Order of two Bloch levels at M in a square lattice with plane group p4

A particle in the infinite continuum has H = −∇² + V, with

V = 0.3 C₁ + 0.3 C₂ + 0.2 C₃ − 0.2 C₄
C₁ = cos x + cos y
C₂ = cos x cos y
C₃ = cos 2x + cos 2y
C₄ = cos(2x − y) + cos(x + 2y)

Lengths are in units of a/2π and energies of (2πħ/a)²/2m, for a square of side a. Reciprocal vectors G = (h, j) have integer entries, and |G|² = h² + j².

At Bloch vector k = (1/2, 1/2), sector A is even under (x, y) → (−y, x). Sector B is odd under (−y, x). Bound their lowest levels, E_A and E_B, and Δ = E_B − E_A.

Bounds are rounded outwards (lower ones down, upper ones up). Percentages, and bounds on Δ for this V, come from the printed numbers.

Term by term V ≥ −(0.3×2 + 0.3×1 + 0.2×2 + 0.2×2) = −1.7, and subdividing the cell proves V ≥ v = −0.766.

Sector A has symmetrized waves of kinetic energy 0.5, 2.5, 2.5, …, of which eleven are needed.

function | kinetic energy t | mean square
f₁ = cos(x/2) cos(y/2) | 0.5 | 1/4
f₂ = cos(3x/2 + y/2) + cos(x/2 − 3y/2) | 2.5 | 1
f₃ = cos(3x/2 − y/2) + cos(x/2 + 3y/2) | 2.5 | 1
f₄ = cos(3x/2) cos(3y/2) | 4.5 | 1/4
f₅ = cos(5x/2 + y/2) + cos(x/2 − 5y/2) | 6.5 | 1
f₆ = cos(5x/2 − y/2) + cos(x/2 + 5y/2) | 6.5 | 1
f₇ = cos(5x/2 + 3y/2) + cos(3x/2 − 5y/2) | 8.5 | 1
f₈ = cos(5x/2 − 3y/2) + cos(3x/2 + 5y/2) | 8.5 | 1
f₉ = cos(7x/2 + y/2) + cos(x/2 − 7y/2) | 12.5 | 1
f₁₀ = cos(7x/2 − y/2) + cos(x/2 + 7y/2) | 12.5 | 1
f₁₁ = cos(5x/2) cos(5y/2) | 12.5 | 1/4

C₁f₁ = f₁ + (1/4) f₂ + (1/4) f₃
C₂f₁ = (1/4) f₁ + (1/8) f₂ + (1/8) f₃ + (1/4) f₄
C₃f₁ = (1/4) f₂ + (1/4) f₃ + (1/4) f₅ + (1/4) f₆
C₄f₁ = (1/4) f₃ + (1/2) f₄ + (1/4) f₆ + (1/4) f₈
Vf₁ = 0.375 f₁ + 0.1625 f₂ + 0.1125 f₃ − 0.025 f₄ + 0.05 f₅ − 0.05 f₈
C₁f₂ = f₁ + (1/2) f₃ + f₄ + (1/2) f₅
C₂f₂ = (1/2) f₁ + (1/4) f₃ + (1/4) f₆ + (1/4) f₇
C₃f₂ = f₁ + f₄ + (1/2) f₈ + (1/2) f₉
C₄f₂ = f₂ + (1/2) f₁₀ + f₁₁
Vf₂ = 0.65 f₁ − 0.2 f₂ + 0.225 f₃ + 0.5 f₄ + 0.15 f₅ + 0.075 f₆ + 0.075 f₇ + 0.1 f₈ + 0.1 f₉ − 0.1 f₁₀ − 0.2 f₁₁

So f₁ has energy θ = 0.5 + 0.375 = 0.875, and squared couplings (after normalization) w₂ = 0.1625²×4 = 0.105625, w₃ = 0.1125²×4 = 0.050625, w₄ = 0.025² = 0.000625, w₅ = 0.05²×4 = 0.01 and w₈ = 0.05²×4 = 0.01. Orthogonal to f₁ and f₂, H ≥ t + v ≥ 2.5 − 0.766 = 1.734. So E = 0.767 is a lower bound if the Schur complement of H − E on f₁ and f₂ is nonnegative. Each other function lowers that by at most the product of its couplings over t + v − E, which leaves 1/4 × [[a, b], [b, c]], with
a = 0.108 − 0.050625/0.967 − 0.000625/2.967 − 0.01/4.967 − 0.01/6.967 ≥ 0.0519
c = 6.132 − 0.2025/0.967 − 0.25/2.967 − 0.1125/4.967 − 0.0625/6.967 − 0.12/10.967 ≥ 5.7957
|b| = |0.65 − 0.10125/0.967 + 0.0125/2.967 − 0.03/4.967 + 0.02/6.967| ≤ 0.5464
As a > 0 and ac ≥ b², E_A ≥ 0.767. From above, f₁ + u f₂ has energy (0.875 + 1.3 u + 9.2 u²)/(1 + 4 u²), and u = −0.11 gives E_A ≤ 0.805.

Sector B starts at t = 0.5, 2.5, 2.5, …, of which ten are needed.

function | t | mean square
g₁ = sin(x/2) sin(y/2) | 0.5 | 1/4
g₂ = cos(3x/2 + y/2) − cos(x/2 − 3y/2) | 2.5 | 1
g₃ = cos(3x/2 − y/2) − cos(x/2 + 3y/2) | 2.5 | 1
g₄ = sin(3x/2) sin(3y/2) | 4.5 | 1/4
g₅ = cos(5x/2 + y/2) − cos(x/2 − 5y/2) | 6.5 | 1
g₆ = cos(5x/2 − y/2) − cos(x/2 + 5y/2) | 6.5 | 1
g₇ = cos(5x/2 + 3y/2) − cos(3x/2 − 5y/2) | 8.5 | 1
g₈ = cos(5x/2 − 3y/2) − cos(3x/2 + 5y/2) | 8.5 | 1
g₉ = cos(7x/2 − y/2) − cos(x/2 + 7y/2) | 12.5 | 1
g₁₀ = cos(7x/2 − 3y/2) − cos(3x/2 + 7y/2) | 14.5 | 1

C₁g₁ = −g₁ − (1/4) g₂ + (1/4) g₃
C₂g₁ = (1/4) g₁ + (1/8) g₂ − (1/8) g₃ + (1/4) g₄
C₃g₁ = (1/4) g₂ − (1/4) g₃ − (1/4) g₅ + (1/4) g₆
C₄g₁ = (1/4) g₃ − (1/2) g₄ − (1/4) g₆ + (1/4) g₈
Vg₁ = −0.225 g₁ + 0.0125 g₂ − 0.0625 g₃ + 0.175 g₄ − 0.05 g₅ + 0.1 g₆ − 0.05 g₈
C₁g₃ = g₁ + (1/2) g₂ + g₄ + (1/2) g₆
C₂g₃ = −(1/2) g₁ − (1/4) g₂ + (1/4) g₅ + (1/4) g₈
C₃g₃ = −g₁ − g₄ − (1/2) g₇ + (1/2) g₉
C₄g₃ = g₁ − (1/2) g₅ + (1/2) g₇ + (1/2) g₁₀
Vg₃ = −0.25 g₁ + 0.075 g₂ + 0.1 g₄ + 0.175 g₅ + 0.15 g₆ − 0.2 g₇ + 0.075 g₈ + 0.1 g₉ − 0.1 g₁₀

Here θ = 0.5 − 0.225 = 0.275, and w₂ = 0.0125²×4 = 0.000625, w₃ = 0.0625²×4 = 0.015625, w₄ = 0.175² = 0.030625, w₅ = 0.05²×4 = 0.01, w₆ = 0.1²×4 = 0.04 and w₈ = 0.05²×4 = 0.01. Keeping g₁ and g₃, with E = 0.2477 below 2.5 − 0.766:
a = 0.0273 − 0.000625/1.4863 − 0.030625/3.4863 − 0.05/5.4863 − 0.01/7.4863 ≥ 0.00764
c = 9.0092 − 0.0225/1.4863 − 0.01/3.4863 − 0.2125/5.4863 − 0.1825/7.4863 − 0.04/11.4863 − 0.04/13.4863 ≥ 8.92163
|b| = |−0.25 − 0.00375/1.4863 − 0.0175/3.4863 − 0.025/5.4863 + 0.015/7.4863| ≤ 0.2601
As a > 0 and ac ≥ b², E_B ≥ 0.2477. From above, g₁ + u g₃ has energy (0.275 − 0.5 u + 10 u²)/(1 + 4 u²), and u = 0.028 gives E_B ≤ 0.2680.

So far −0.5573 ≤ Δ ≤ −0.499, which already puts B lower. Now let P project on a sector's n functions of least kinetic energy, listed above or not. Ritz's upper bound ignores the rest. Schur's lower bound keeps the couplings to them, but lowers V to −0.766 among them. Aronszajn's lowers W = V + 0.766 ≥ 0 to WP(PWP)⁻¹PW, and also bounds the second level, which Temple's inequality needs.

sector | n | Ritz (upper) | Schur | Aronszajn | Temple | (upper − best lower)/splitting | time
A | 1 | 0.88 | 0.71 | 0.73 | 0.66 | 28% | 12 ms
A | 3 | 0.7867 | 0.7796 | 0.7800 | 0.7630 | 1.3% | 3 ms
A | 8 | 0.78102 | 0.78087 | 0.78087 | 0.77987 | 0.028% | 3 ms
A | 19 | 0.78088399 | 0.78088381 | 0.78088381 | 0.78088100 | 3.4×10⁻⁵% | 4 ms
B | 1 | 0.275 | 0.244 | 0.246 | 0.201 | 5.5% | 3 ms
B | 3 | 0.268 | 0.247 | 0.248 | 0.225 | 3.8% | 3 ms
B | 8 | 0.250901 | 0.250870 | 0.250871 | 0.250718 | 0.0057% | 3 ms
B | 19 | 0.25087259 | 0.25087251 | 0.25087251 | 0.25087183 | 1.5×10⁻⁵% | 4 ms

Hence −0.53001148 ≤ Δ ≤ −0.53001122, and B is lower. Among all the levels at this k (uncertified), E_A is band 4 and E_B is band 1.

First-order perturbation theory gives Δ = −0.6. Second order gives 0.875 − 0.15625/2 − 0.000625/4 − 0.01/6 − 0.01/8 ≈ 0.79380 for A, which is provably too high, by about 2.4% of |Δ|. For B it gives 0.275 − 0.01625/2 − 0.030625/4 − 0.05/6 − 0.01/8 ≈ 0.24964, which is provably too low, by about 0.23% of |Δ|.

With λV in place of V, the two unrounded second-order sums predict Δ ≈ −0.6 λ + 0.05583 λ².

λ | predicted | certified Δ
−1 | 0.656 | [0.642, 0.643]
0.25 | −0.147 | [−0.147, −0.146]
0.5 | −0.286 | [−0.285, −0.284]
1 | −0.544 | [−0.531, −0.530]
2 | −0.977 | [−0.873, −0.872]
4 | −1.51 | [−1.04, −1.03]